Testing eleven moments of four fermion modes

The c are fermion operators, and n = c†c. Does any state have these means?
  (a) ⟨n₁⟩ = 0.6, ⟨n₂⟩ = 0.6, ⟨n₄⟩ = 0.7, ⟨n₁n₂⟩ = 0.15, ⟨n₁n₄⟩ = 0.45, ⟨n₂n₄⟩ = 0.3, ⟨c†₁c₂⟩ = −0.3, ⟨n₁c†₃c₄⟩ = 0.4, ⟨n₄c†₁c₂⟩ = −0.3, ⟨c†₁c†₂c₄c₃⟩ = −0.25, ⟨c†₁c†₄c₃c₂⟩ = 0.05
  (b) ⟨n₁⟩ = 0.8, ⟨n₂⟩ = 0.4, ⟨n₄⟩ = 0.9, ⟨n₁n₂⟩ = 0, ⟨n₁n₄⟩ = 0.3, ⟨n₂n₄⟩ = 0.4, ⟨c†₁c₂⟩ = 0.2, ⟨n₁c†₃c₄⟩ = −0.4, ⟨n₄c†₁c₂⟩ = 0, ⟨c†₁c†₂c₄c₃⟩ = 0.4, ⟨c†₁c†₄c₃c₂⟩ = −0.4
  (c) ⟨n₁⟩ = 0.78, ⟨n₂⟩ = 0.44, ⟨n₄⟩ = 0.44, ⟨n₁n₂⟩ = 0.36, ⟨n₁n₄⟩ = 0.36, ⟨n₂n₄⟩ = 0.14, ⟨c†₁c₂⟩ = 0.06, ⟨n₁c†₃c₄⟩ = −0.44, ⟨n₄c†₁c₂⟩ = −0.42, ⟨c†₁c†₂c₄c₃⟩ = −0.08, ⟨c†₁c†₄c₃c₂⟩ = −0.12
  (d) ⟨n₁⟩ = 0.32, ⟨n₂⟩ = 0.68, ⟨n₄⟩ = 0.48, ⟨n₁n₂⟩ = 0.16, ⟨n₁n₄⟩ = 0.16, ⟨n₂n₄⟩ = 0.16, ⟨c†₁c₂⟩ = −0.16, ⟨n₁c†₃c₄⟩ = 0, ⟨n₄c†₁c₂⟩ = −0.16, ⟨c†₁c†₂c₄c₃⟩ = −0.16, ⟨c†₁c†₄c₃c₂⟩ = 0.24

(a) For A = x₁·n₁c₄ + x₂·c†₂c₄c₁ + x₃·c†₄c₂c₁ + x₄·n₄c₃ with real x, every state has ⟨A†A + AA†⟩ = xᵀMx ≥ 0 (the T2 condition). Here Mᵢⱼ is the real part of ⟨Oᵢ†Oⱼ + OⱼOᵢ†⟩, for the operators O in A. The given means are real, so the adjoint of each operator has the same mean:
  M₁₁ = ⟨n₁⟩; M₁₂ = −⟨c†₁c₂⟩ + ⟨n₄c†₁c₂⟩; M₁₃ = 0; M₁₄ = −⟨n₁c†₃c₄⟩
  M₂₂ = ⟨n₂⟩ − ⟨n₁n₂⟩ + ⟨n₁n₄⟩ − ⟨n₂n₄⟩; M₂₃ = 0; M₂₄ = ⟨c†₁c†₄c₃c₂⟩
  M₃₃ = ⟨n₄⟩ + ⟨n₁n₂⟩ − ⟨n₁n₄⟩ − ⟨n₂n₄⟩; M₃₄ = ⟨c†₁c†₂c₄c₃⟩
  M₄₄ = ⟨n₄⟩
With the given numbers, M = [[0.6, 0, 0, −0.4], [0, 0.6, 0, 0.05], [0, 0, 0.1, −0.25], [−0.4, 0.05, −0.25, 0.7]]. No principal 2 × 2 minor is negative. Completing squares,
  20xᵀMx = (1/2)(2x₃ − 5x₄)² + (4/3)(3x₁ − 2x₄)² + (1/12)(12x₂ + x₄)² − (47/12)x₄².

The squared forms are independent, so a negative coefficient makes xᵀMx negative for some x, and no state has these means. For example, A = n₁c₄ + n₄c₃ + 2c†₄c₂c₁ demands ⟨n₁⟩ + 5⟨n₄⟩ + 4⟨n₁n₂⟩ − 4⟨n₁n₄⟩ − 4⟨n₂n₄⟩ − 2⟨n₁c†₃c₄⟩ + 4⟨c†₁c†₂c₄c₃⟩ ≥ 0, but 0.6 + 5·0.7 + 4·0.15 − 4·0.45 − 4·0.3 − 2·0.4 + 4·(−0.25) = −0.1.

(b) With the given numbers, M = [[0.8, −0.2, 0, 0.4], [−0.2, 0.3, 0, −0.4], [0, 0, 0.2, 0.4], [0.4, −0.4, 0.4, 0.9]]. Completing squares,
  10xᵀMx = 2(x₃ + 2x₄)² + (4x₁ − 4x₂ + x₄)² − (1/2)(4x₁ − 7x₂)² + (23/2)x₂².

No state has these means: A = n₄c₃ + c†₂c₄c₁ − c†₄c₂c₁ demands ⟨n₂⟩ + 2⟨n₄⟩ − 2⟨n₂n₄⟩ − 2⟨c†₁c†₂c₄c₃⟩ + 2⟨c†₁c†₄c₃c₂⟩ ≥ 0, but 0.4 + 2·0.9 − 2·0.4 − 2·0.4 + 2·(−0.4) = −0.2.

(c) With the given numbers, M = [[0.78, −0.48, 0, 0.44], [−0.48, 0.3, 0, −0.12], [0, 0, 0.3, −0.08], [0.44, −0.12, −0.08, 0.44]]. Completing squares,
  50xᵀMx = (1/15)(15x₃ − 4x₄)² + (3/5)(−8x₁ + 5x₂ − 2x₄)² + (1/15)(3x₁ + 62x₄)² − (3566/15)x₄².

No state has these means: A = n₁c₄ − n₄c₃ + c†₂c₄c₁ demands ⟨n₁⟩ + ⟨n₂⟩ + ⟨n₄⟩ − 2⟨c†₁c₂⟩ − ⟨n₁n₂⟩ + ⟨n₁n₄⟩ − ⟨n₂n₄⟩ + 2⟨n₁c†₃c₄⟩ + 2⟨n₄c†₁c₂⟩ − 2⟨c†₁c†₄c₃c₂⟩ ≥ 0, but 0.78 + 0.44 + 0.44 − 2·0.06 − 0.36 + 0.36 − 0.14 + 2·(−0.44) + 2·(−0.42) − 2·(−0.12) = −0.08.

(d) With the given numbers, M = [[0.32, 0, 0, 0], [0, 0.52, 0, 0.24], [0, 0, 0.32, −0.16], [0, 0.24, −0.16, 0.48]]. Completing squares,
  25xᵀMx = 8x₁² + 2(2x₃ − x₄)² + (2/5)(3x₂ + 5x₄)² + (47/5)x₂².

No square has a negative coefficient, which proves nothing by itself. But the means are those of 2|1100⟩ + 2|1001⟩ + 3|0110⟩ − 2|0101⟩ − 2|0011⟩ (created in the order of the modes), of squared norm 25.